Two qubits with antisymmetric exchange, and two modes with anisotropic coupling

With Pauli matrices X, Y, Z and untruncated oscillators a and b, in units of a's quantum,
H = 1.5(Z₁ + Z₂) + 0.5(X₁Z₂ − Z₁X₂) + a†a + 0.5b†b + [(0.6(X₁ + X₂) + 0.3i(Y₁ + Y₂))a† + h.c.] + [(0.5X₂ + 0.25iY₂)b† + h.c.].
Bound the ground energy E from below, by sums of squares and by constraints on the ground state's moments.

Bounds are rounded outwards (lower ones down, upper ones up). Gaps and percentages come from the printed numbers, unless stated otherwise.

H is real. A Ritz state with up to 12 quanta gives E ≤ −3.77219953, which is S ≈ 0.610 below the uncoupled level at −3.162. Dropping the squares A†A with A = 0.6(X₁ + X₂) + 0.3i(Y₁ + Y₂) + a and 0.5A†A with A = X₂ + 0.5iY₂ + b leaves −1.525 + 1.86Z₁ + 2.36Z₂ − 0.72X₁X₂ + 0.5(X₁Z₂ − Z₁X₂) − 0.18Y₁Y₂, so E ≥ −5.8891, a gap of 3.5 S.

Any other squares A†A may be dropped too, if what remains acts on the qubits alone. Letting A combine a, a†, b, b† and qubit operators of the same symmetry gives −3.8860, closing 95% of that gap. Further terms in A, the best pair first, with the runners-up in brackets:
Z₂b and Z₂b†: −3.8211, 98% closed (in their place, the pair with Z₂a would reach about −3.8263 and that with Z₁Z₂b −3.8428).
X₁X₂a and X₁X₂a†: −3.7990, 99% closed (in their place, the pair with Z₁Z₂a would reach about −3.8003 and that with Z₂a −3.8038).
iY₂b and iY₂b†: −3.7884, 99% closed (in their place, the pair with Z₁X₂b would reach about −3.7896 and that with X₂b −3.7905).

Pruned and rounded, such a certificate is H = R + Σ Qᵢⱼvᵢ†vⱼ, with Q positive semidefinite and given by its lower triangle:
v = (X₁, iY₁, X₂, iY₂, a, a†, Z₂b, Z₂b†),
Q = [0.64; −0.53, 0.53; 0.27, −0.22, 0.61; −0.21, 0.28, −0.53, 0.69; 0.28, −0.04, 0.32, −0.02, 0.7; 0.32, −0.34, 0.28, −0.32, 0, 0.3; 0.03, 0.06, 0, 0.23, 0.14, −0.01, 0.34; −0.03, 0.06, −0.25, 0.27, 0.01, −0.14, 0, 0.16].
Expanding reproduces H's terms with oscillators, for example:
X₁a: 0.28 + 0.32 = 0.6
iY₁a: 0.04 − 0.34 = −0.3
X₂a: 0.32 + 0.28 = 0.6
iY₂a: 0.02 − 0.32 = −0.3
X₂b: 0.23 + 0.27 = 0.5
iY₂b: −0.25
a†a: 0.7 + 0.3 = 1
b†b: 0.34 + 0.16 = 0.5
X₁Z₂b: 0.03 − 0.03 = 0
iY₁Z₂b: −0.06 + 0.06 = 0
What remains is R = −2.93 + 0.44(Z₁ + Z₂) − 0.54X₁X₂ + 0.5(X₁Z₂ − Z₁X₂) − 0.56Y₁Y₂, whose lowest eigenvalue gives E ≥ −4.058. This short version closes 86% of the first gap.

Allowing every A that is linear in the oscillators is the same as minimizing ⟨H⟩ over moments of degree 2 with all ⟨A†A⟩ ≥ 0, and gives −3.7733. An eigenstate also has ⟨[H, O]⟩ = 0, which that optimum violates. Of the most violated cases, these four gain most, with shares from unrounded bounds:
[H, X₂b] = −0.5 + 0.25Z₂ − 0.5X₂b + 3iY₂b + iX₁Y₂b − 0.6(Z₂ab − Z₂a†b) − 0.5(Z₂b² − Z₂b†b) has the mean 0.0062. Imposed alone, it closes 1.4% of what is left.
[H, Z₁X₂b] = −0.5Z₁ + 0.25Z₁Z₂ − 0.5Z₁X₂b + 3iZ₁Y₂b + 0.6(X₁X₂ab − X₁X₂a†b − Z₁Z₂ab + Z₁Z₂a†b) − 1.2i(Y₁X₂ab + Y₁X₂a†b) − 0.5(Z₁Z₂b² − Z₁Z₂b†b) has the mean −0.0049. Imposed alone, it closes under 1% of what is left.
[H, X₁X₂b] = −0.5X₁ + 0.25X₁Z₂ − i(Y₁b − Y₂b) − 0.5X₁X₂b + 3i(X₁Y₂b + Y₁X₂b) − 0.6(X₁Z₂ab − X₁Z₂a†b + Z₁X₂ab − Z₁X₂a†b) − 0.5(X₁Z₂b² − X₁Z₂b†b) has the mean 0.0055. Imposed alone, it closes under 1% of what is left.
[H, X₁a] = −0.6 + 0.3Z₁ − 0.6X₁X₂ − 0.3iX₁Y₂ − X₁a + 3iY₁a − iY₁X₂a − 0.6(Z₁a² − Z₁a†a) has the mean 0.0044. Imposed alone, it closes under 1% of what is left.
A ground state has ⟨O†[H, O]⟩ ≥ 0 as well, since O cannot lower its energy. The cases that limit the fourth moments are
O = a²: ⟨1.2(X₁a†²a + X₂a†²a) + 0.6i(Y₁a†²a + Y₂a†²a) + 2a†²a²⟩ ≤ 0.
O = ab: ⟨0.5X₂a†b†a + 0.25iY₂a†b†a + 0.6(X₁a†b†b + X₂a†b†b) + 0.3i(Y₁a†b†b + Y₂a†b†b) + 1.5a†b†ab⟩ ≤ 0.
O = b²: ⟨X₂b†²b + 0.5iY₂b†²b + b†²b²⟩ ≤ 0.

In the table O runs over the products whose commutator fits the degree, and ⟨Oᵢ†[H, Oⱼ]⟩ is a positive matrix.
constraints | moments | lower bound | gap/S | time
degree 2: squares | 125 | −3.7733 | 0.0018 | 30 ms
and [H, O] | 125 | −3.77244 | 3.9e-4 | 30 ms
and O†[H, O] | 125 | −3.77244 | 3.9e-4 | 70 ms
degree 4: squares alone | 571 | −3.7733 | 0.0018 | 0.7 s
and O†[H, O] for O = a², ab, b² | 571 | −3.77249 | 4.8e-4 | 0.5 s
and [H, O] | 571 | −3.772249 | 8.1e-5 | 0.8 s
and O†[H, O] | 571 | −3.77219955* | 3.3e-8 | 3 s
*Proved, but the solver was too inaccurate to tell whether these constraints give more.
Squares of degree 4 alone gain nothing, as their quartic terms cannot cancel. The solver's residuals are bounded with the ground state's ‖aᵏψ‖ ≤ 1.8ᵏ and ‖bᵏψ‖ ≤ 1.5ᵏ, which follow from taking those powers for O. Maximizing ⟨H⟩ under the last row's constraints gives E ≤ −3.7721994 with no trial state.

With ⟨H⟩ held below the Ritz bound, the sixth row encloses these moments of the equal mixture of ground states:
moment | first row's optimum (uncertified) | proved
⟨Z₁⟩ | −0.883 | [−0.8847, −0.8844]
⟨Z₂⟩ | −0.698 | [−0.6992, −0.6987]
⟨X₁Z₂⟩ | −0.144 | [−0.1433, −0.1425]
⟨Z₁X₂⟩ | 0.473 | [0.476, 0.478]
⟨X₁a⟩ | −0.280 | [−0.2767, −0.2761]
⟨iY₁a⟩ | 0.173 | [0.1734, 0.1736]
⟨X₂a⟩ | −0.384 | [−0.3810, −0.3803]
⟨iY₂a⟩ | 0.132 | [0.1323, 0.1325]
⟨X₂b⟩ | −0.438 | [−0.4351, −0.4342]